Three qubits on a chain with YY coupling, and one mode with transverse coupling

With Pauli matrices X, Y, Z and an untruncated oscillator a, in units of a's quantum,
H = 0.25(Z₁ + Z₂ + Z₃) + Y₁Y₂ + Y₂Y₃ + a†a + (0.5(X₁ + X₃) − X₂)(a + a†).
Bound the ground energy E from below, by sums of squares and by constraints on the ground state's moments.

Bounds are rounded outwards (lower ones down, upper ones up). Gaps and percentages come from the printed numbers, unless stated otherwise.

H is real and commutes with Z₁Z₂Z₃(−1)^(a†a) and the relabelling (3 → 1, 1 → 3). A Ritz state with up to 20 quanta gives E ≤ −4.22516, which is S ≈ 2.13 below the uncoupled level at −2.093. Dropping the square A†A with A = 0.5(X₁ + X₃) − X₂ + a leaves −1.5 + 0.25(Z₁ + Z₂ + Z₃) + X₁X₂ + Y₁Y₂ + X₂X₃ + Y₂Y₃ − 0.5X₁X₃, so E ≥ −4.8674, a gap of 0.30 S.

Any other squares A†A may be dropped too, if what remains acts on the qubits alone. Letting A combine a, a† and qubit operators of the same symmetry gives −4.3105, closing 87% of that gap. Further terms in A, the best pair first, with the runners-up in brackets:
X₁X₃a and X₁X₃a†: −4.2381, 98% closed (in their place, the pair with Z₁Z₂Z₃a would reach about −4.2735 and that with Y₁Z₂Y₃a −4.2771).
(X₁X₂a + X₂X₃a) and (X₁X₂a† + X₂X₃a†): −4.2361, 98% closed (in their place, the pair with (Y₁Y₂Z₃a + Z₁Y₂Y₃a) would reach about −4.2374 and that with Y₁Z₂Y₃a −4.2374).

Pruned and rounded, such a certificate is H = R + Σ Qᵢⱼvᵢ†vⱼ, with Q positive semidefinite and given by its lower triangle:
v = (X₁ + X₃, X₂, i(Y₁Z₂ + Z₂Y₃), X₁X₂X₃, i(X₁X₂Y₃ + Y₁X₂X₃), a, a†, X₁X₃a, X₁X₃a†),
Q = [0.252; −0.502, 1.007; −0.131, 0.263, 0.07; 0, −0.001, 0, 0.002; 0.045, −0.089, −0.023, 0, 0.009; 0.25, −0.5, −0.131, 0, 0.044, 0.25; 0.25, −0.5, −0.131, 0, 0.044, 0.249, 0.25; 0.25, −0.5, −0.131, 0, 0.044, 0.249, 0.249, 0.25; −0.25, 0.5, 0.131, 0, −0.044, −0.249, −0.249, −0.249, 0.25].
Expanding reproduces H's terms with oscillators, for example:
X₁a: 0.25 + 0.25 + 0.25 − 0.25 = 0.5
X₂a: −0.5 − 0.5 = −1
a†a: 0.25 + 0.25 + 0.25 + 0.25 = 1
iY₁Z₂a: 0.131 − 0.131 = 0
Z₁X₂a: −0.044 + 0.044 = 0
X₁X₂X₃a: −0.5 + 0.5 = 0
iX₁X₂Y₃a: −0.044 + 0.044 = 0
X₁Z₂Z₃a: 0.131 − 0.131 = 0
a²: 0.249 − 0.249 = 0
X₁X₃a²: −0.249 + 0.249 = 0
What remains is R = −2.171 + 0.25(Z₁ + Z₂ + Z₃) + 1.004(X₁X₂ + X₂X₃) + 0.474(Y₁Y₂ + Y₂Y₃) − 0.262(Z₁Z₂ + Z₂Z₃) − 0.004X₁X₃ − 0.14Y₁Y₃ − 0.018Z₁Z₃ + 0.09(X₁X₂Z₃ + Z₁X₂X₃) + 0.046(Y₁Y₂Z₃ + Z₁Y₂Y₃), whose lowest eigenvalue gives E ≥ −4.283. This short version closes 91% of the first gap.

Allowing every A that is linear in the oscillator is the same as minimizing ⟨H⟩ over moments of degree 2 with all ⟨A†A⟩ ≥ 0, and gives −4.2345. An eigenstate also has ⟨[H, O]⟩ = 0, which that optimum violates. Of the most violated cases, these four gain most, with shares from unrounded bounds:
[H, Z₁X₂a] = Z₁ − 0.5iY₁X₂ − 0.5Z₁X₂X₃ − Z₁X₂a + 0.5iZ₁Y₂a − 2iZ₁Z₂Y₃a − i(Y₁X₂a² + Y₁X₂a†a) has the mean 0.22. Imposed alone, it closes 37% of what is left.
[H, X₁Z₃a] = −0.5Z₃ − 0.5iX₁Y₃ + X₁X₂Z₃ − X₁Z₃a + 0.5iY₁Z₃a + 2i(X₁Y₂X₃a − Z₁Y₂Z₃a) − i(X₁Y₃a² + X₁Y₃a†a) has the mean −0.21. Imposed alone, it closes 35% of what is left.
[H, X₁Y₂Y₃a] = −0.5Y₂Y₃ + 0.5iX₁Y₂Z₃ − iX₁Z₂Y₃ − 2iZ₁Y₃a − 0.5i(X₁X₂Y₃a + X₁Y₂X₃a − Y₁Y₂Y₃a) − X₁Y₂Y₃a + i(X₁Y₂Z₃a² + X₁Y₂Z₃a†a) − 2i(X₁Z₂Y₃a² + X₁Z₂Y₃a†a) has the mean −0.22. Imposed alone, it closes 22% of what is left.
[H, X₁Z₂Z₃a] = −0.5Z₂Z₃ + iX₁Y₂Z₃ − 0.5iX₁Z₂Y₃ − X₁Z₂Z₃a + 0.5iY₁Z₂Z₃a + 2i(X₁Y₂Z₃a² + X₁Y₂Z₃a†a) − i(X₁Z₂Y₃a² + X₁Z₂Y₃a†a) has the mean −0.21. Imposed alone, it closes 19% of what is left.
A ground state has ⟨O†[H, O]⟩ ≥ 0 as well, since O cannot lower its energy. One case limits the fourth moment:
O = a²: ⟨X₁a†²a + X₃a†²a − 2X₂a†²a + 2a†²a²⟩ ≤ 0.

In the table O runs over the products whose commutator fits the degree, and ⟨Oᵢ†[H, Oⱼ]⟩ is a positive matrix. A row keeps the bound from a subset of its constraints if that came out higher.
constraints | moments | lower bound | gap/S | time
degree 2: squares | 67 | −4.2345 | 0.0044 | 30 ms
and [H, O] | 67 | −4.2269 | 8.2e-4 | 30 ms
and O†[H, O] | 67 | −4.2269* | 8.2e-4 | 0.2 s
degree 4: squares alone | 161 | −4.2345 | 0.0044 | 0.2 s
and O†[H, O] for O = a² | 161 | −4.2297 | 0.0021 | 0.1 s
and [H, O] | 161 | −4.22570 | 2.5e-4 | 0.1 s
and O†[H, O] | 161 | −4.22570* | 2.5e-4 | 3 s
*Proved, but the solver was too inaccurate to tell whether these constraints give more.
Squares of degree 4 alone gain nothing, as their quartic terms cannot cancel. The solver's residuals are bounded with the ground state's ‖aᵏψ‖ ≤ 2ᵏ, which follows from taking those powers for O. Maximizing ⟨H⟩ under the last row's constraints gives E ≤ −4.2220 with no trial state.

With ⟨H⟩ held below the Ritz bound, the sixth row encloses these moments of the equal mixture of ground states:
moment | first row's optimum (uncertified) | proved
⟨Z₁⟩ | −0.161 | [−0.137, −0.133]
⟨Z₂⟩ | −0.067 | [−0.067, −0.065]
⟨Y₁Y₂⟩ | −0.191 | [−0.192, −0.188]
⟨X₁a⟩ | −1.868 | [−1.881, −1.870]
⟨X₂a⟩ | 1.859 | [1.855, 1.865]
⟨a²⟩ | 3.727 | [3.72, 3.75]
⟨a†a⟩ | 3.699 | [3.69, 3.73]